Effective mass along ∇z from the ground state's density, in a body-centred orthorhombic lattice with space group Iba2

In the infinite continuum, H = −∇² + (∇²√ρ)/√ρ has ground state √ρ, where

ρ = 1 + 0.15 C₁ − 0.2 C₂ − 0.6 C₃
C₁ = cos x cos y
C₂ = sin 2z
C₃ = sin x sin 2y sin z

The coordinates are the phases of the reciprocal basis vectors, in which ∇² = ∂x² + 0.75∂y² + 1.25∂z². For small k along ∇z the lowest band is φ|k|². Bound φ = m/m*, which is also a mean-field condensate's superfluid fraction at this density.

Bounds are rounded outwards (lower ones down, upper ones up). Percentages come from the printed numbers.

For periodic u, the state √ρ exp(iκ(z + u)) has energy κ²J, where J = ⟨ρ|∇(z + u)|²⟩ is a mean over the cell. The best u is exact to order κ², so φ = min J/1.25. Subdividing the cell proves 0.29 ≤ ρ ≤ 1.71, so φ ≥ 0.29. By Cauchy–Schwarz, any conserved current also gives a lower bound. A uniform one gives φ ≥ 1/⟨1/ρ⟩ ≥ 0.91, and straight streamlines (Leggett) the mean of each line's harmonic mean, φ ≥ 0.92. At fixed z, ρ averages to 1 − 0.2 sin 2z, so the best u(z) gives the harmonic mean of that, φ ≤ 0.980.

Any u has a residual r = ∇·ρ∇(z + u), and correcting it would lower J by exactly ⟨r (−∇·ρ∇)⁻¹ r⟩. Replacing ρ there by its extremes puts the minimum between J − R/0.29 and J − R/1.71, where R = ⟨r (−∇²)⁻¹ r⟩. These twelve waves are needed, with −∇²f = tf:

wave | t | mean square
f₁ = cos 2z | 5 | 1/2
f₂ = sin x sin 2y cos z | 5.25 | 1/8
f₃ = sin 2z | 5 | 1/2
f₄ = sin x sin 2y sin z | 5.25 | 1/8
f₅ = sin 2x sin y cos z | 6 | 1/8
f₆ = cos x cos y cos 2z | 6.75 | 1/8
f₇ = cos 2x sin 2z | 9 | 1/4
f₈ = sin 2x sin 3y cos z | 12 | 1/8
f₉ = sin x sin 2y sin 3z | 15.25 | 1/8
f₁₀ = cos 4y sin 2z | 17 | 1/4
f₁₁ = sin 4z | 20 | 1/2
f₁₂ = cos 2x cos 4y sin 2z | 21 | 1/8

∇z·∇C₁ = 0, ∇z·∇C₂ = 2.5 f₁ and ∇z·∇C₃ = 1.25 f₂. So u = 0 has r = −0.5 f₁ − 0.75 f₂ and R = 0.5²×(1/2)/5 + 0.75²×(1/8)/5.25 ≈ 0.03839, giving 0.894 ≤ φ ≤ 0.983, which gains nothing from below. Next vary u in f₁ and f₂.

−∇·(C₁∇f₁) = 5 f₆
−∇·(C₂∇f₁) = 5 f₁₁
−∇·(C₃∇f₁) = −(5/4) f₄ + (15/4) f₉
−∇·(C₁∇f₂) = (19/16) f₅ + (31/16) f₈
−∇·(C₂∇f₂) = (11/8) f₄ + (31/8) f₉
−∇·(C₃∇f₂) = (5/16) f₃ − (9/16) f₇ − (17/16) f₁₀ + (21/16) f₁₂

With coefficients c₁ and c₂, J = 1.25 + 0.5 c₁ + 0.1875 c₂ + 2.5 c₁² + 0.65625 c₂². Near its minimum, u = −0.1 f₁ − 0.14 f₂ has J ≈ 1.21161 and
r = −0.015 f₂ − 0.02625 f₃ + 0.0365 f₄ + 0.0249375 f₅ + 0.075 f₆ + 0.04725 f₇ + 0.0406875 f₈ − 0.3335 f₉ + 0.08925 f₁₀ − 0.1 f₁₁ − 0.11025 f₁₂.
Then R ≈ 0.00165 (its largest parts being 55% from f₉, 15% from f₁₁ and 7.1% from f₁₀), so 0.9647 ≤ φ ≤ 0.9686. The best u has the symmetry of ∇z·∇ρ, and all such waves up to a cutoff give:

symmetrized waves in u | J/1.25 ≤ | φ ≥ | φ ≤ | width/(1 − φ) | time
7 with t ≤ 5.25 | 0.9693 | 0.9648 | 0.9685 | 11% | 0.9 ms
17 with t ≤ 9 | 0.9691 | 0.9651 | 0.9684 | 10% | 0.8 ms
40 with t ≤ 17 | 0.96815 | 0.96694 | 0.96794 | 3.1% | 1 ms
90 with t ≤ 29.75 | 0.96781 | 0.96759 | 0.96778 | 0.59% | 6 ms
201 with t ≤ 51.75 | 0.967736 | 0.967720 | 0.967733 | 0.040% | 8 ms
444 with t ≤ 87 | 0.96773006 | 0.96772888 | 0.96772986 | 0.0030% | 24 ms

So 1.0333462 ≤ m*/m ≤ 1.0333473. Second order in ρ − 1 gives 1 − 0.03839/1.25, which is provably too high, by about 4.8% of 1 − φ. Along ∇x, φ lies in [0.9877, 0.9878], so that direction is lighter. Along ∇y, φ lies in [0.9703, 0.9704], so that direction is lighter.

Changing the modulation gives:

ρ | second order | certified φ
1 + 0.075 C₁ − 0.1 C₂ − 0.3 C₃ | 0.9923 | [0.9922, 0.9923]
1 − 0.2 C₂ − 0.6 C₃ | 0.9693 | [0.9678, 0.9679]
1 + 0.15 C₁ − 0.6 C₃ | 0.9893 | [0.9889, 0.9890]
1 + 0.15 C₁ − 0.2 C₂ | 0.9800 | [0.9797, 0.9798]